Delsarte–Yudin and Cohn–Woo three-point bounds for 44 particles on the sphere S¹⁵ with the Yukawa repulsion exp(−3r)/r

N = 44 classical particles lie on the unit sphere in ℝ¹⁶, and r is the chord between two. The energy E sums exp(−3r)/r over all 946 pairs, and E₀ is its minimum.

Bounds are rounded outwards (lower ones down, upper ones up). The percentages that pairs and triples leave or close come from the printed bounds.

Write exp(−3r)/r as f(t), with t = x·y = 1 − r²/2. The zonal polynomials of S¹⁵ are P₁ = t, P₂ = (16t² − 1)/15, P₃ = (6t³ − t)/5, P₄ = (120t⁴ − 36t² + 1)/85, … By the addition theorem, each structure factor S_k = 1 + (1/22) Σ_pairs P_k(t) is a sum of squares. For h = Σ c_k P_k,
E = 968 c₀ − 22 h(1) + Σ_pairs (f − h) + 22 Σ_(k≥1) c_k S_k,
so E₀ ≥ 968 c₀ − 22 h(1) if h ≤ f and c₁, c₂, … ≥ 0.

Where should h touch f? The uniform moments are ⟨t^j⟩ = 0, 1/16, 0, 1/96, … If S₁ to S_m vanished, a particle's 43 partners would have Σ t^j = 44⟨t^j⟩ − 1 = −1, 7/4, −1, −13/24, … up to j = m. Rule m, the Gauss or Radau quadrature for these sums, puts w partners at each root t of a polynomial. As f's derivatives are nonnegative, its Hermite interpolant there is an h ≤ f. Each has c_k ≥ 0, and proves E₀ ≥ 22 Σ w f. The last column is the rule's own 1 + Σ w P_(m+1)(t), which no real configuration can make negative. All entries are calculated from the unrounded t and w.
m | polynomial | t (w) | f(t) | lower bound | S_(m+1)
1 | 43t + 1 | −0.023 (43) | 0.009564 | 9.04 | −1.8
2 | (t + 1)(56t − 1) | −1 (1.74), 0.018 (41.26) | 0.001239, 0.01065 | 9.715 | −0.88
3 | 36t² + 20t − 1 | −0.602 (4.61), 0.046 (38.39) | 0.002602, 0.01149 | 9.966 | 1.6
At m = 4, the rule has a root outside (−1, 1). Rule 3 has S₅ = 1.1, S₆ = 0.85, S₇ = 1.0, S₈ = 1.0, S₉ = 1.0, and nothing negative up to k = 16, so by duality those degrees add nothing.

For an explicit h of degree 3, round the nodes to −0.6, −0.6, 0, 0 (doubled where h is tangent). Calculated unrounded and shown to 6 decimals, f's divided differences are
order 0: 0.002611, 0.002611, 0.010161, 0.010161
order 1: 0.005194, 0.012584, 0.026635
order 2: 0.012316, 0.023419
order 3: 0.018505
h = 0.002611 + 0.005194(t + 0.6) + 0.012316(t + 0.6)² + 0.018505(t + 0.6)²t
= 0.010161 + 0.026635t + 0.034522t² + 0.018505t³
= 0.012318 + 0.029719 P₁ + 0.032364 P₂ + 0.015421 P₃.
Here f − h = (t + 0.6)²t² f⁽⁴⁾(ξ)/24 ≥ 0, h(1) = 0.089822 and E₀ ≥ 9.94.

Could real particles follow rule 3? Call its shells A, B. The polynomials ℓ_a = Σ ℓ_ak P_k that are 1 on shell a and 0 on the others are 0.0713 − 1.5435 P₁, 0.9287 + 1.5435 P₁. Sums of their products would be uniform averages, so a pair in shell c, at t, would carry 44 Σ ℓ_ak ℓ_bk P_k(t)/n_k − ℓ_a(1)δ_bc − ℓ_b(1)δ_ac triangles with the other sides a and b, where n_k = 1, 16 counts harmonics. The table uses the unrounded t and ℓ.
ab on c | Gram determinant | count
AA on A | −0.522 | −0.774
AB on A | 0.307 | 4.382
BB on A | 0.631 | 34.011
AA on B | 0.307 | 0.526
AB on B | 0.631 | 4.082
BB on B | 0.994 | 33.311
The count is negative for AA on A. About one particle, each of its B partners would see others at azimuthal cosines −0.605 (×4.082), 0.044 (×33.311), so (from the unrounded values) their structure factors on S¹⁴ would start 0, 0, 0.12, 1.58, 1.11, 0.84.

For three distinct particles x, y, z let u = x·y, v = x·z, p = y·z − uv and q = (1 − u²)(1 − v²). The zonal polynomials of the azimuths about x become Q₀ = 1, Q₁ = p, Q₂ = (15p² − q)/14, Q₃ = (17p³ − 3pq)/14, Q₄ = (323p⁴ − 102p²q + 3q²)/224, Q₅ = (399p⁵ − 190p³q + 15pq²)/224, … Averaged over triples, M_k[i, j] = 42⟨u^i v^j Q_k⟩ + ⟨u^(i+j) (1 − u²)^k⟩ is positive semidefinite, by the same addition theorem, and the Gram determinant requires q ≥ p². A semidefinite program adds this up to total degree D, and interval arithmetic verifies its bound.
D | moments | nearest shells t (w) with w > 0.06, uncertified | lower bound | seconds
6 | 22 | −1 (0.2), −0.58 (4.4), 0.02 (22.7), 0.08 (15.7) | 9.983 | 0.2
8 | 40 | −0.72 (2.3), −0.31 (4.3), 0.05 (36.3), 0.48 (0.1) | 10.0448 | 0.3
10 | 66 | −1 (0.2), −0.69 (2.1), −0.37 (1.7), −0.04 (21.6), 0.12 (17.3) | 10.0706 | 0.5
12 | 101 | …, −0.89 (0.2), −0.62 (3), −0.3 (0.8), −0.01 (29.8), 0.17 (9.2) | 10.0777 | 4.9
14 | 146 | −1 (0.2), −0.61 (3.5), 0 (32), 0.19 (7.2) | 10.0815 | 7.4
16 | 203 | −1 (0.2), −0.61 (3.5), 0 (32), 0.19 (7.2) | no gain | 9.0

The best of 1000 numerical descents has, numerically, 5 kinds of site (16 + 12 + 8 + 6 + 2), with t from −0.778 to 0.257. Its verified energy gives 10.0815 ≤ E₀ ≤ 10.1120. Random positions average 13.070, so the correlation energy (the amount that the upper bound saves) is 2.958. Pairs alone leave 4.9% of the correlation energy. Triples close 11.6% of that at D = 6, 54.0% at D = 8, 71.6% at D = 10, 76.5% at D = 12, 79.1% at D = 14 and 79.1% at D = 16, leaving 1.0%.

At D = 8 the gain over pairs (uncertified) falls to 39% without M₀, 22% without M₁ and 66% without M₂. It stays above 95% without any one of q ≥ p², M₃ and M₄. At D = 14, S₁ to S₅ are 0, 0.0065, 0.067, 1.7, 0.85 in the relaxed optimum (where 0 means under 10⁻⁴) and 4.3×10⁻⁶, 0.0049, 0.12, 1.7, 0.88 in the trial. On the trial, the certificate's slack comes from penalized triangles (63%), M₂ (18%), M₁ (9%), M₀ (6%) and smaller terms (4%). No pair's slack can exceed the gap, so interval bounds on it show that a ground state has every r ≥ 0.49.